An off-centre donor in a parabolic well

The confinement has ω_z = 0.5. In effective atomic units and without spin, H = ½p² + 0.125(z − 4)² − 1/r. Enclose E, the lowest level with L_z = m = 0, in the 3D continuum.

Bounds, including intermediate ones, are rounded outwards (lower ones down, upper ones up). Gaps and percentages come from the printed numbers.

Expanded, H = H₀ − 1/r with H₀ = ½p² + 0.125z² − z + 2. Its spectrum in the sector starts at E₀ = 0.5·0.5 = 0.25.

Dropping the harmonic terms leaves the Coulomb level n = 1, so E ≥ −1/2. Giving 0.47p² to the attraction puts its level n = 1 at −0.5/0.94. Then H₀ − 0.47p² starts at 0.25·√0.06 ≥ 0.0612. Together, E ≥ −0.4708. From above, the trial function e^(−λr) with nℓ = 1s has ⟨H⟩ = 0.5λ² − λ + 2 + 0.125/λ², and λ = 1.2 gives E ≤ 1.6069.

To prove E ≥ ε, show that H − ε has no negative eigenvalue. For a share t of the kinetic energy, write H − ε = [t(p² + λ²)/2 − 1/r] + W. The bracket is diagonal in the Sturmians, which are Coulomb functions with the common exponent λ and ⟨1/r⟩ = 1. Its entries are tλn − 1, with n = radial nodes + ℓ + 1, so only the first few are negative. If W ≥ 0, then W ≥ WP(PWP)⁻¹PW for any projector P (Aronszajn), and with P on a few Sturmians that leaves a finite matrix. For one function φ, with w = ⟨s, Wφ⟩ on each Sturmian s, the determinant changes sign, so that one negative eigenvalue is lifted, if ⟨φ, Wφ⟩ + Σw²/(tλn − 1) < 0. Sturmians left out of a table have w = 0.

Take t = 0.68, λ = 1 and ε = −0.2. Then H₀ − 0.34p² starts at 0.25·√0.32 ≥ 0.14142. That is at least ε + tλ²/2 = 0.14, so W ≥ 0. For the single Sturmian φ with nℓ = 1s,
  Wφ = [0.32/r + 1.7 + 0.125z² − z]φ.
The table has each operator's element between s and φ at λ = 1. By scaling, w is their sum with the weights 1.7, 0.125 and −1, plus 0.32 for s = φ.
s (nℓ) | overlap | z² | z | w | tλn − 1 | w²/(tλn − 1)
1s | 1 | 1 | 0 | 2.1450 | −0.32 | −14.378
2s | −√2/2 | −3√2/2 | 0 | −1.4672 | 0.36 | 5.9797
2p | 0 | 0 | √2 | −1.4142 | 0.36 | 5.5554
3s | 0 | √3 | 0 | 0.21651 | 1.04 | 0.045074
3p | 0 | 0 | −√2/2 | 0.70711 | 1.04 | 0.48077
3d | 0 | √6 | 0 | 0.30619 | 1.04 | 0.090146
4s | 0 | −1/2 | 0 | −0.062500 | 1.72 | 0.00227
4d | 0 | −1 | 0 | −0.12500 | 1.72 | 0.00908
The last column and ⟨φ, Wφ⟩ = 2.1450 add up to −0.071 < 0. That lifts the bracket's only negative entry, so E ≥ −0.2.

Now P takes all Sturmians with n ≤ N. The upper bound is Rayleigh–Ritz's in the same shells, with its own λ, and both are checked in interval arithmetic.
N | functions | λ | t | lower | upper | gap/binding | seconds, given λ
1 | 1 | 0.95 | 0.73 | −0.20 | 1.7 | 11 | 0.01
2 | 3 | 1.1 | 0.4 | −0.05 | 0.60 | 3.9 | 0.01
3 | 6 | 1.1 | 0.29 | 0.035 | 0.24 | 1.2 | 0.02
5 | 15 | 1.1 | 0.256 | 0.059 | 0.135 | 0.45 | 0.02
7 | 28 | 1.1 | 0.244 | 0.068 | 0.098 | 0.18 | 0.02
10 | 55 | 1.1 | 0.236 | 0.0753 | 0.0860 | 0.064 | 0.03
14 | 105 | 1.5 | 0.134 | 0.0808 | 0.08260 | 0.011 | 0.06
20 | 210 | 2 | 0.078 | 0.082071 | 0.082170 | 5.9e-4 | 0.08
28 | 406 | 2 | 0.078 | 0.0821519 | 0.08215443 | 1.5e-5 | 0.3
36 | 666 | 2.5 | 0.051 | 0.082154107 | 0.082154204 | 5.8e-7 | 1
The binding energy obeys 0.167845796 ≤ E₀ − E ≤ 0.167845893, and relative gaps use its lower end. The earlier lower bounds fall short of the best upper one by 347% (free atom), 329% (shared kinetic energy) and 168% (one-function projection). For a host like InP (mass 0.08, permittivity 12.5) the energy unit is 13.9 meV, so this level lies about 2.33 meV below E₀.

Perturbation theory from −1/2 adds 2.125 at first order, and −43/768 (ℓ = 0), −2.25 (ℓ = 1) and −5/96 (ℓ = 2) at second order. Its total, −0.733, is below the best lower bound by 486% of the binding energy.

Keeping only the lowest angular momenta, at N = 20 and the same λ, with t searched afresh:
max ℓ | its weight in ψ at N = 36 (uncertified) | lower | upper
0 | 0.3089 | −0.31 | 1.6
1 | 0.4503 | −0.14 | 0.51
2 | 0.1548 | −0.03 | 0.164
3 | 0.0350 | 0.028 | 0.112
4 | 0.0302 | 0.061 | 0.102

The best Ritz function's moments (uncertified), with the first trial's in brackets, are ⟨1/r⟩ ≈ 0.210 (1.20), ⟨x² + y²⟩ ≈ 13.9 (1.39), ⟨z²⟩ ≈ 15.8 (0.694) and ⟨z⟩ ≈ 3.84 (0).

Other levels, bounded the same way:
sector | level | lower | upper | level − E ≥ | ≤
m = 1 | 1 | 0.15096 | 0.15121 | 0.06880 | 0.06906

Varying a factor on the confining frequencies:
factor | E₀ | binding at least | at most
0.3 | 0.075 | 0.39971 | 0.39972
0.7 | 0.175 | 0.17796 | 0.17797
1 | 0.25 | 0.16784 | 0.16785
1.4 | 0.35 | 0.16424 | 0.16430